Three charged spinless bosons on a sphere around a monopole

Three charged spinless bosons move on a continuous sphere of radius R = 8 bohr, pierced evenly by five flux quanta (all Landau levels, no Zeeman term). In units of R and ħ²/mR², and with kinetic momenta π, H = Σ½πᵢ² + ΣV over three pairs, with V = 8/r along the chord r. E is the lowest level with L = 3/2.

Bounds are rounded outwards (lower ones down, upper ones up). Gaps come from the printed numbers.

Shells l = 5/2, 7/2, 9/2, 11/2, … have energies 1.25, 4.75, 9.25, 14.75, … This symmetry first occurs in the configuration (5/2)³, and has 1, 2, 2, 2, 1, 4, 1, … multiplets at kinetic energies 3.75, 7.25, 10.75, 11.75, 14.25, 15.25, 17.25, … So r ≤ 2 gives E ≥ 3.75 + 3 × 4 = 15.75.

In Legendre polynomials 1/r = ΣPₖ and r = 4/3 − (4/5)P₁ − (4/21)P₂ − (4/45)P₃ − (4/77)P₄ − … By exchange symmetry and angular momentum J, that state and the first of some other symmetries have these numbers of pairs.
pair | J | ⟨1/r⟩ = ⟨P₀⟩ + ⟨P₁⟩ + … | ⟨r⟩ | L = 3/2 | L = 5/2 | L = 7/2 | L = 9/2
(5/2)², symmetric | 1 | 1 − 31/49 + 23/98 − 11/294 − 1/294 + … = 130/231 | 1800/1001 | 3/5 | 66/35 | 9/7 | 0
(5/2)², symmetric | 3 | 1 − 11/49 − 29/196 + 79/1764 + 19/1764 + … = 1105/1617 | 1.53656 | 12/5 | 11/90 | 2/3 | 13/6
(5/2)², symmetric | 5 | 1 + 25/49 + 25/196 + 25/1764 + 1/1764 + … = 4199/2541 | 0.899585 | 0 | 125/126 | 22/21 | 5/6
For L = 3/2, first order is 3.75 + 8 × (0.33766 + 1.64007), so E ≤ 19.572. Bazley's V ≥ Π(ΠV⁻¹Π)⁻¹Π, with Π projecting on this configuration, puts 1/⟨r⟩ for ⟨1/r⟩, giving 3.75 + 8 × (0.33367 + 1.56193) ≈ 18.915, but the untouched levels start at 7.25, so only that much is proved.

Projecting V + c on all products under a kinetic cut leaves the others above cut − 3c. For example 1/(V + 9.3) ≈ 0.0628 − 0.0188P₁ − 0.0104P₂ − 0.00657P₃ − … Against Rayleigh–Ritz there, relative to the Coulomb shift 15.5:
cut | multiplets | c | lower | upper | gap | time
10.75 | 3 | 0 | 10.750 | 19.394 | 56% | 30 ms
15.25 | 8 | 0 | 15.250 | 19.245 | 26% | 50 ms
20.75 | 17 | 0.5 | 19.2074 | 19.2114 | 0.026% | 0.13 s
31.75 | 40 | 4.1 | 19.20916 | 19.21009 | 0.0060% | 0.54 s
47.25 | 81 | 9.3 | 19.20955 | 19.20982 | 0.0017% | 3.5 s
At the last cut c = 0 would give 19.20938. Altogether 19.20955 ≤ E ≤ 19.20982. In the trial state's main configurations, the projected (and trial) state has weight 0.948 (0.948) in (5/2)³, 0.033 (0.033) in (5/2)²(7/2), 0.014 (0.014) in (5/2)(7/2)², 0.002 (0.002) in (5/2)(7/2)(9/2) and 0.002 (0.002) in (5/2)²(9/2), and its pairs average P₁ ≈ −0.361 (−0.361), P₂ ≈ −0.073 (−0.073) and P₃ ≈ 0.074 (0.074).

The same method encloses those other symmetries' lowest levels.
symmetry | first in | first order | lowest level | against E
L = 5/2 | (5/2)³ | 3.75 + 8 × (1.06122 + 0.08352 + 1.63938) ≈ 26.023 | [20.7124, 20.7153] | 1.50258 to 1.50575 above
L = 7/2 | (5/2)³ | 3.75 + 8 × (0.72356 + 0.45558 + 1.73119) ≈ 27.033 | [21.4074, 21.4112] | 2.19758 to 2.20165 above
L = 9/2 | (5/2)³ | 3.75 + 8 × (1.48062 + 1.37708) ≈ 26.612 | [21.3782, 21.3805] | 2.16838 to 2.17095 above